Delsarte–Yudin bounds for 200 particles on the sphere S³ with the Gaussian core exp(−10r²)

N = 200 classical particles lie on the unit sphere in ℝ⁴, and r is the chord between two. The energy E sums exp(−10r²) over all 19900 pairs, and E₀ is its minimum.

Bounds are rounded outwards (lower ones down, upper ones up). Gaps come from the printed bounds, and shares of the gap are rounded so that they add up.

With t = x·y = 1 − r²/2, a pair has f(t) = exp(20t − 20). The zonal polynomials of S³ are P₁ = t, P₂ = (4t² − 1)/3, P₃ = 2t³ − t, P₄ = (16t⁴ − 12t² + 1)/5, P₅ = (16t⁵ − 16t³ + 3t)/3, P₆ = (64t⁶ − 80t⁴ + 24t² − 1)/7, … By the addition theorem, each structure factor S_k = 1 + (1/100) Σ_pairs P_k(t) is a sum of squares. For h = Σ c_k P_k,
E = 20000 c₀ − 100 h(1) + Σ_pairs (f − h) + 100 Σ_(k≥1) c_k S_k,
so E₀ ≥ 20000 c₀ − 100 h(1) if h ≤ f and c₁, c₂, … ≥ 0.

Where should h touch f? The uniform moments are ⟨t^j⟩ = 0, 1/4, 0, 1/8, 0, 5/64, 0, 7/128, 0, … If S₁ to S_m vanished, a particle's 199 partners would have Σ t^j = 200⟨t^j⟩ − 1 = −1, 49, −1, 24, −1, 117/8, −1, 159/16, −1, … up to j = m. Rule m, the Gauss or Radau quadrature for these sums, puts w partners at each root t of a polynomial. As f's derivatives are nonnegative, its Hermite interpolant there is an h ≤ f. Each has c_k ≥ 0, and proves E₀ ≥ 100 Σ w f. The last column is the rule's own 1 + Σ w P_(m+1)(t), which no real configuration can make negative. The table skips some m, and its entries are calculated from the unrounded t and w.
m | polynomial | t (w) | f(t) | lower bound | S_(m+1)
1 | 199t + 1 | −0.005 (199) | 1.864×10⁻⁹ | 3×10⁻⁵ | −65
2 | (t + 1)(33t − 8) | −1 (39.63), 8/33 (159.37) | 4.2×10⁻¹⁸, 2.629×10⁻⁷ | 0.004 | −73
3 | 65t² + t − 16 | −0.504 (98.97), 0.489 (100.03) | 8.657×10⁻¹⁴, 3.608×10⁻⁵ | 0.3 | −38
4 | (t + 1)(48t² − 15t − 8) | −1 (14.09), −0.281 (110.53), 0.593 (74.38) | 4.2×10⁻¹⁸, 7.489×10⁻¹², 0.0002938 | 2.1 | −42
5 | 186t³ + 6t² − 91t − 1 | −0.710 (49.22), −0.011 (98.91), 0.689 (50.87) | 1.4×10⁻¹⁵, 1.655×10⁻⁹, 0.001992 | 10.1 | −26
7 | 136t⁴ + 8t³ − 99t² − 3t + 8 | −0.812 (27.02), −0.320 (70.99), 0.289 (71.8), 0.784 (29.19) | 1.8×10⁻¹⁶, 3.446×10⁻¹², 6.692×10⁻⁷, 0.01323 | 38.6 | −19
10 | (t + 1)(3120t⁵ − 880t⁴ − 2600t³ + 528t² + 390t − 33) | −1 (2.1), −0.776 (25.32), −0.389 (52.18), 0.079 (60.07), 0.522 (43.01), 0.845 (16.32) | 4.2×10⁻¹⁸, 3.7×10⁻¹⁶, 8.695×10⁻¹³, 1.010×10⁻⁸, 7.109×10⁻⁵, 0.04487 | 73.53 | −13
12 | (t + 1)(1232t⁶ − 192t⁵ − 1320t⁴ + 160t³ + 330t² − 24t − 11) | −1 (1.31), −0.835 (16.42), −0.541 (37.1), −0.162 (50.31), 0.238 (48.12), 0.596 (32.49), 0.859 (13.26) | 4.2×10⁻¹⁸, 1.1×10⁻¹⁶, 4.147×10⁻¹⁴, 8.077×10⁻¹¹, 2.417×10⁻⁷, 0.0003103, 0.06019 | 80.84 | −5.9
13 | 240t⁷ + 112t⁶ − 312t⁵ − 120t⁴ + 110t³ + 30t² − 9t − 1 | −0.933 (6.08), −0.740 (21.23), −0.448 (37.7), −0.093 (46.94), 0.276 (43.99), 0.610 (30.23), 0.861 (12.82) | 1.6×10⁻¹⁷, 7.6×10⁻¹⁶, 2.668×10⁻¹³, 3.216×10⁻¹⁰, 5.167×10⁻⁷, 0.0004064, 0.06264 | 81.56 | 0.89
At m = 14 the rule needs w = −1.7 at t = −1. Rule 13 has S₁₅ = 14, S₁₆ = 1.8, S₁₇ = −9.2, S₁₈ = 1.3, S₁₉ = 0.79.

For an explicit h of degree 5, round the nodes to −0.7, −0.7, 0, 0, 0.7, 0.7 (doubled where h is tangent). Calculated unrounded and shown to 5 decimals (or to one digit where that would give 0), f's divided differences are
order 0: 2×10⁻¹⁵, 2×10⁻¹⁵, 2×10⁻⁹, 2×10⁻⁹, 0.00248, 0.00248
order 1: 3×10⁻¹⁴, 3×10⁻⁹, 4×10⁻⁸, 0.00354, 0.04958
order 2: 4×10⁻⁹, 5×10⁻⁸, 0.00506, 0.06576
order 3: 7×10⁻⁸, 0.00361, 0.08672
order 4: 0.00258, 0.05936
order 5: 0.04056
h = 2×10⁻¹⁵ + (3×10⁻¹⁴)(t + 0.7) + (4×10⁻⁹)(t + 0.7)² + (7×10⁻⁸)(t + 0.7)²t + 0.00258(t + 0.7)²t² + 0.04056(t + 0.7)²t²(t − 0.7)
= 2×10⁻⁹ + (4×10⁻⁸)t − 0.01265t² − 0.01626t³ + 0.03097t⁴ + 0.04056t⁵
= 0.00071 + 0.00454 P₁ + 0.00794 P₂ + 0.01215 P₃ + 0.00968 P₄ + 0.0076 P₅.
Here f − h = (t + 0.7)²t²(t − 0.7)² f⁽⁶⁾(ξ)/720 ≥ 0, h(1) = 0.04262 and E₀ ≥ 9.

Rule 13 violates S₁₇ ≥ 0. Linear programs go further, with h ≤ f proved in interval arithmetic.
degree | k > 13 held at S_k ≈ 0 | nearest shells t (w) with w ≥ 0.01, uncertified | lower bound | next S_k ≤ −0.002 (k ≤ 36) | seconds
17 | 17 | 0.295 (40.69), 0.614 (29.35), 0.862 (12.71) | 81.69 | S₁₈ = −5.6 | 0.1
18 | 16, 17, 18 | 0.31 (37.2), 0.616 (28.84), 0.862 (12.67) | 81.74 | S₁₉ = −7.7 | 0.1
19 | 16, 17, 18, 19 | 0.367 (25.23), 0.623 (27.01), 0.863 (12.53) | 81.877 | S₂₀ = −4.8 | 0.1
20 | 16, 17, 18, 19, 20 | 0.414 (19.3), 0.63 (25.27), 0.863 (12.43) | 81.954 | S₂₁ = −5.8 | 0.1
36 | 16, 17, 18, 19, 20, 21, 22, 23, 26, 27, 28, 31, 32, 33, 34, 35 | 0.505 (16.09), 0.646 (19.83), 0.864 (12.25) | 82.064 | – | 0.2

The best of 287 numerical descents has, numerically, 3 kinds of site (120 + 60 + 20), with t from −1 to 0.885. Its verified energy gives 82.064 ≤ E₀ ≤ 82.845. Relative to the upper bound, the gap is 100% at degree 1, 100% at 2, 100% at 3, 97% at 4, 88% at 5, 53% at 7, 11% at 10, 2.4% at 12, 1.6% at 13, 1.4% at 17, 1.3% at 18, 1.2% at 19, 1.1% at 20 and 0.94% at 36.

Of the remaining gap of 0.781, Σ (f − h) supplies 36.7% (all shares are uncertified, and from unrounded values). Here the trial's pairs are assigned to the relaxed optimum's nearest shell in t, for the first 7 of 15:
r | partners, relaxed | partners, trial | share of gap
0.522 | 12.3 | 12 | 28.3%
0.841 | 19.8 | 20.7 | 8.1%
0.995 | 16.1 | 15.6 | 0.2%
1.206 | 29.0 | 22.8 | 0.1%
1.280 | 9.65 | 19.8 | under 0.1%
1.403 | 18.0 | 14.4 | under 0.1%
1.522 | 26.6 | 24 | under 0.1%
The S_k supply 63.3%, with 23.1% from those that the next table leaves out. Forbidding P_k at degree 36 adds the last column to the relative gap. A 0 means zero within the solvers' tolerance.
k | c_k | relaxed S_k | trial S_k | share of gap | loss
1 | 0.0288 | 0 | 0 | 0% | 99%
2 | 0.0566 | 0 | 0 | 0% | 99%
11 | 0.0147 | 0 | 0 | 0% | 8.3%
12 | 0.00614 | 0 | 0.16 | 12.3% | 2.2%
13 | 0.00163 | 0 | 0.90 | 18.9% | 0.43%
14 | 0 | 5.7 | 5.7 | 0% | 0
15 | 0 | 5.5 | 2.5 | 0% | 0
16 | 0.000605 | 0 | 1.2 | 9.0% | 0.083%

No slack term can exceed the gap, so a ground state has S₁ ≤ 0.781/(100c₁) ≤ 0.28, or |Σx| ≤ 7.5.